BeB⁸⁺ at a bond length of 0.6, lowest π state: a two-sided bound from Temple's inequality, and the terms that raise the lower bound

An electron moves around two fixed nuclei on the z axis: A, of charge 5, at z = −0.3, and B, of charge 4, at z = 0.3. The boron nucleus is A, not B. The electron's distances are a from A and b from B. E is the lowest level with angular momentum 1 about the z axis. In atomic units, without the constant Coulomb energy between A and B,
  H = −∇²/2 + V, with V = −5/a − 4/b.
The task is to bound E from both sides, without a basis set. Proved bounds are rounded outwards at each step, starting from unrounded values. The window and the final percentages come from the printed energies, and a number after “at most” is rounded up.

Use the prolate spheroidal coordinates λ = 5(a + b)/3 and μ = 5(a − b)/3, and let p = λ² − μ², so that λ ≥ 1, −1 ≤ μ ≤ 1 and V = 10μ/(3p) − 30λ/p. The lowest state is unique and has no nodes beyond those that its symmetry forces, so it is χ times a function of λ and μ, where χ = x + iy. As ∇²χ = 0, ∇²(χf) = χΔf, where Δf = ∇²f + 2∇χ·∇f/χ. Then
  |∇λ|² = 100(λ² − 1)/(9p), |∇μ|² = 100(1 − μ²)/(9p), ∇λ·∇μ = 0, Δλ = 400λ/(9p), Δμ = −400μ/(9p).

Let E₁ be the next level among states of this form, or the start of their continuum if there is none. On these states (H − E)(H − E₁) ≥ 0, as no level lies between. For a trial state with mean ⟨H⟩ < E₁ and variance σ² = ⟨H²⟩ − ⟨H⟩², that gives
  ⟨H⟩ − σ²/(E₁ − ⟨H⟩) ≤ E ≤ ⟨H⟩ (Temple's inequality).
E₁ may be replaced by a proved lower bound that is still above ⟨H⟩, but not by a variational estimate, which is too high. So first bound E₁ from below.

Give the nuclei shares κ₁ and κ₂ of the kinetic energy, with κ₁ + κ₂ = 1. The two parts are hydrogen-like, with levels −25/(2κ₁n²) and −8/(κ₂n²) for n ≥ 2. At the best split, these add up to −(5/n₁ + 4/n₂)²/2. By Weyl's inequality, n₁ = n₂ = 2 bounds the lowest level, and n₁ = 3, n₂ = 2 the second. This proves E₁ ≥ −121/18 ≥ −6.73.

That argument ignores how much the two nuclei's lowest orbitals overlap. The Birman–Schwinger principle uses it. Let T = (k² − ∇²)/2. The eigenvalues of T⁻¹(1/a) are 1/(kn) for n ≥ 2, and the largest belongs to the Sturmian χ exp(−ka). So in the inner product ⟨f|T|g⟩,
  kT⁻¹(5/a + 4/b) ≤ 3 + (5Π₁ + 4Π₂)/6,
where Π₁ and Π₂ project on the two nuclei's Sturmians. Their overlap is O = (1 + w + w²/3) exp(−w), with w = 0.6k, so the second largest eigenvalue of 5Π₁ + 4Π₂ is Λ = 4.5 − √(0.25 + 20O²). At most one level lies below −k²/2 if 3 + Λ/6 ≤ k. Iterate, working from unrounded values and rounding k up:
  k | O | Λ | 3 + Λ/6
  3.67 | 0.5328 | 2.0653 | 3.3442
  3.35 | 0.5837 | 1.8419 | 3.3070
  3.31 | 0.5902 | 1.8134 | 3.3022
The condition holds at k = 3.31, which proves E₁ ≥ −5.48.

The better of these is E₁ ≥ −5.48. Now take ψ = χP exp(−S). For any function g,
  H(χg exp(−S)) = χ(Wg + ∇S·∇g − Δg/2) exp(−S), with W = V + ΔS/2 − |∇S|²/2.
The variance is the mean square of Hψ/ψ − ⟨H⟩, the deviation of the local energy. Each round shows how much of it lies in a few regions, but chooses its term by scanning a fixed list of 15 terms for P and 3 for S, with S limited to three terms in all. A constant in a denominator is tried at two values, and the better is used. Terms are ranked by the lower bound that they give. The best term, one of the next four, the one with the lowest ⟨H⟩ and a few drawn at random are shortlisted and optimized more thoroughly, and the best of them is kept. A large variational calculation, which is no part of the proof, is done first to set the regions and the constants, to measure gains and to judge when to stop.
The tables below are only computed. Those of the shortlists use unrounded values, and leave out near-ties with the best. For each state that is kept, P is optimized again after S is rounded, and ⟨H⟩ and σ² are enclosed by quadrature with rigorous error bounds.

Start with S = 1.11λ + 0.2μ and P = 1. The local energy is
  W = −6.845(λ² − 1)/p − 2(1 − μ²)/(9p) − 16λ/(3p) − 10μ/(9p),
so its mean and variance follow from those of its terms, which are shown rounded:
  term | mean | covariances with the terms so far
  (λ² − 1)/p | 0.82198 | 0.02043
  (1 − μ²)/p | 0.17802 | −0.02043, 0.02043
  λ/p | 0.45620 | −0.02220, 0.02220, 0.03445
  μ/p | −0.01780 | 0.00078, −0.00078, −0.00390, 0.01871
Then ⟨H⟩ ≈ −8.0793 and σ² ≤ 0.297. Temple's correction is at most 0.297/2.59 ≤ 0.115, which proves −8.195 ≤ E ≤ −8.079.

Round 1. Of five regions, which may overlap, those with the most variance are:
  region | probability | share of σ² | mean deviation there
  a < 0.4 | 10% | 37% | −0.1
  b < 0.3 | 2% | 31% | −1.2
  μ > 0.6 | 7% | 41% | −0.9
With S = αλ + βμ, some shortlisted terms for P have these values of ∇S·∇g − Δg/2:
  g = λ²: (100(1 − 5λ²) + 200α(λ³ − λ))/(9p)
  g = λμ²: (100λ(3μ² − 1) + 200βλ(μ − μ³) + 100αμ²(λ² − 1))/(9p)
With all the parameters optimized again for each shortlisted term:
  term | its coefficient | ⟨H⟩ | σ² | lower bound
  μ² in S | −0.14 | −8.09102 | 0.0313 | −8.1030
  λ² in P | −0.0064 | −8.08234 | 0.283 | −8.1912
  λμ² in P | 0.094 | −8.08785 | 0.0865 | −8.1210
  μ⁴ in S | −0.095 | −8.08665 | 0.152 | −8.1449
Keep μ² in S. Rounded, S = 1.11λ + 0.16μ − 0.14μ² and P = 1.
Then ⟨H⟩ ≈ −8.09143 and σ² ≤ 0.0304. Temple's correction is at most 0.0304/2.61 ≤ 0.0117, which proves −8.1032 ≤ E ≤ −8.0914.

Round 2. Of five regions, which may overlap, those with the most variance are:
  region | probability | share of σ² | mean deviation there
  a < 0.4 | 10% | 21% | −0.03
  λ > 4.04 | 8% | 33% | 0.34
  μ < −0.7 | 8% | 11% | −0.02
With S = αλ + βμ + γμ², some shortlisted terms for P have these values of ∇S·∇g − Δg/2:
  g = μ²: (100(5μ² − 1) + 200β(μ − μ³) + 400γ(μ² − μ⁴))/(9p)
  g = 1/(5 + λ): (100α(1 − λ²)/(5 + λ)² + 200λ/(5 + λ)² + 100(1 − λ²)/(5 + λ)³)/(9p)
  g = 1/λ²: (300/λ⁴ + 200α/λ³ + 100/λ² − 200α/λ)/(9p)
  g = μ/λ: (100μ/λ³ + 100αμ/λ² + 100β/λ + 300μ/λ + 200γμ/λ − 100αμ − 100βμ²/λ − 200γμ³/λ)/(9p)
  g = λ³: (300(λ − 3λ³) + 300α(λ⁴ − λ²))/(9p)
With all the parameters optimized again for each shortlisted term:
  term | its coefficient | ⟨H⟩ | σ² | lower bound
  μ² in P | no gain (meaning under about 1% of what is left to gain)
  1/(5 + λ) in P | −2.7 | −8.0954640 | 5.93×10⁻⁴ | −8.095691
  1/λ² in P | −0.046 | −8.0943517 | 0.00814 | −8.09746
  μ/λ in P | 0.013 | −8.0910538 | 0.0310 | −8.10292
  λ³ in P | −0.0011 | −8.0945062 | 0.0135 | −8.09965
Keep 1/(5 + λ) in P. Rounded, S = 1.208λ + 0.161μ − 0.144μ² and P = 1 − 2.7/(5 + λ).
Then ⟨H⟩ ≈ −8.0954579 and σ² ≤ 6.15×10⁻⁴. Temple's correction is at most 6.15×10⁻⁴/2.61 ≤ 2.36×10⁻⁴, which proves −8.095694 ≤ E ≤ −8.095457.

Round 3. Of five regions, which may overlap, those with the most variance are:
  region | probability | share of σ² | mean deviation there
  a < 0.4 | 10% | 45% | −0.015
  b < 0.3 | 3% | 15% | 0.007
  μ < −0.7 | 8% | 23% | 0.010
With S = αλ + βμ + γμ², some shortlisted terms for P have these values of ∇S·∇g − Δg/2:
  g = μ⁵: (1000(2μ⁵ − μ³) + 500β(μ⁴ − μ⁶) + 1000γ(μ⁵ − μ⁷))/(9p)
  g = μ: (100β(1 − μ²) + 200γ(μ − μ³) + 200μ)/(9p)
  g = μ³: (300(3μ³ − μ) + 300β(μ² − μ⁴) + 600γ(μ³ − μ⁵))/(9p)
  g = 1/(1 + λ): (100α(1 − λ²)/(1 + λ)² + 200λ/(1 + λ)² + 100(1 − λ²)/(1 + λ)³)/(9p)
With all the parameters optimized again for each shortlisted term:
  term | its coefficient | ⟨H⟩ | σ² | lower bound
  μ⁵ in P | 0.0025 | −8.0954745 | 2.91×10⁻⁴ | −8.095586
  μ in P | no gain
  μ³ in P | 0.0033 | −8.0954755 | 2.17×10⁻⁴ | −8.095558
  μ² in P | no gain
  1/(1 + λ) in P | −0.089 | −8.0954808 | 4.32×10⁻⁴ | −8.095646
Keep μ³ in P, although 1/(1 + λ) in P gives a lower ⟨H⟩. Rounded, S = 1.208λ + 0.166μ − 0.145μ² and P = 1 − 2.7/(5 + λ) + 0.0033μ³.
Then ⟨H⟩ ≈ −8.09547217 and σ² ≤ 2.30×10⁻⁴. Temple's correction is at most 2.30×10⁻⁴/2.61 ≤ 8.82×10⁻⁵, which proves −8.0955604 ≤ E ≤ −8.0954721.

Round 4. Of five regions, which may overlap, those with the most variance are:
  region | probability | share of σ² | mean deviation there
  a < 0.4 | 10% | 28% | within ±0.0005
  b < 0.3 | 3% | 17% | −0.001
  λ > 4.04 | 7% | 34% | −0.031
With S = αλ + βμ + γμ², some shortlisted terms for P have these values of ∇S·∇g − Δg/2:
  g = λ: (100α(λ² − 1) − 200λ)/(9p)
  g = μ⁶: (300(9μ⁶ − 5μ⁴) + 600β(μ⁵ − μ⁷) + 1200γ(μ⁶ − μ⁸))/(9p)
  g = λμ: (100αμ(λ² − 1) + 100βλ(1 − μ²) + 200γλ(μ − μ³))/(9p)
  g = λμ⁴: (600λ(2μ⁴ − μ²) + 400βλ(μ³ − μ⁵) + 800γλ(μ⁴ − μ⁶) + 100αμ⁴(λ² − 1))/(9p)
With all the parameters optimized again for each shortlisted term:
  term | its coefficient | ⟨H⟩ | σ² | lower bound
  λ in P | no gain
  μ⁶ in P | −0.0011 | −8.09547717 | 1.67×10⁻⁴ | −8.0955412
  λμ in P | no gain
  1/(1 + λ) in P | −0.089 | −8.09549266 | 5.57×10⁻⁵ | −8.0955140
  λμ⁴ in P | −0.00089 | −8.09547561 | 1.77×10⁻⁴ | −8.0955431
Keep 1/(1 + λ) in P. Rounded, S = 1.194λ + 0.166μ − 0.145μ² and P = 1 − 2.02/(5 + λ) + 0.0037μ³ − 0.091/(1 + λ).
Then ⟨H⟩ ≈ −8.09549263 and σ² ≤ 5.66×10⁻⁵. Temple's correction is at most 5.66×10⁻⁵/2.61 ≤ 2.17×10⁻⁵, which proves −8.0955144 ≤ E ≤ −8.0954926.
In one more round, the computed lower bound comes within the search's tolerance of the large calculation's E, and the search stops without proving it.

The window is 2.2×10⁻⁵ wide, at most 2.7×10⁻⁶ of the binding energy below the continuum for this symmetry at 0. The large variational calculation gives E ≈ −8.0954938 and E₁ ≤ −4.59 (computed). So 94% of the window lies below E, and a better bound on E₁ could cut Temple's correction by at most 26%.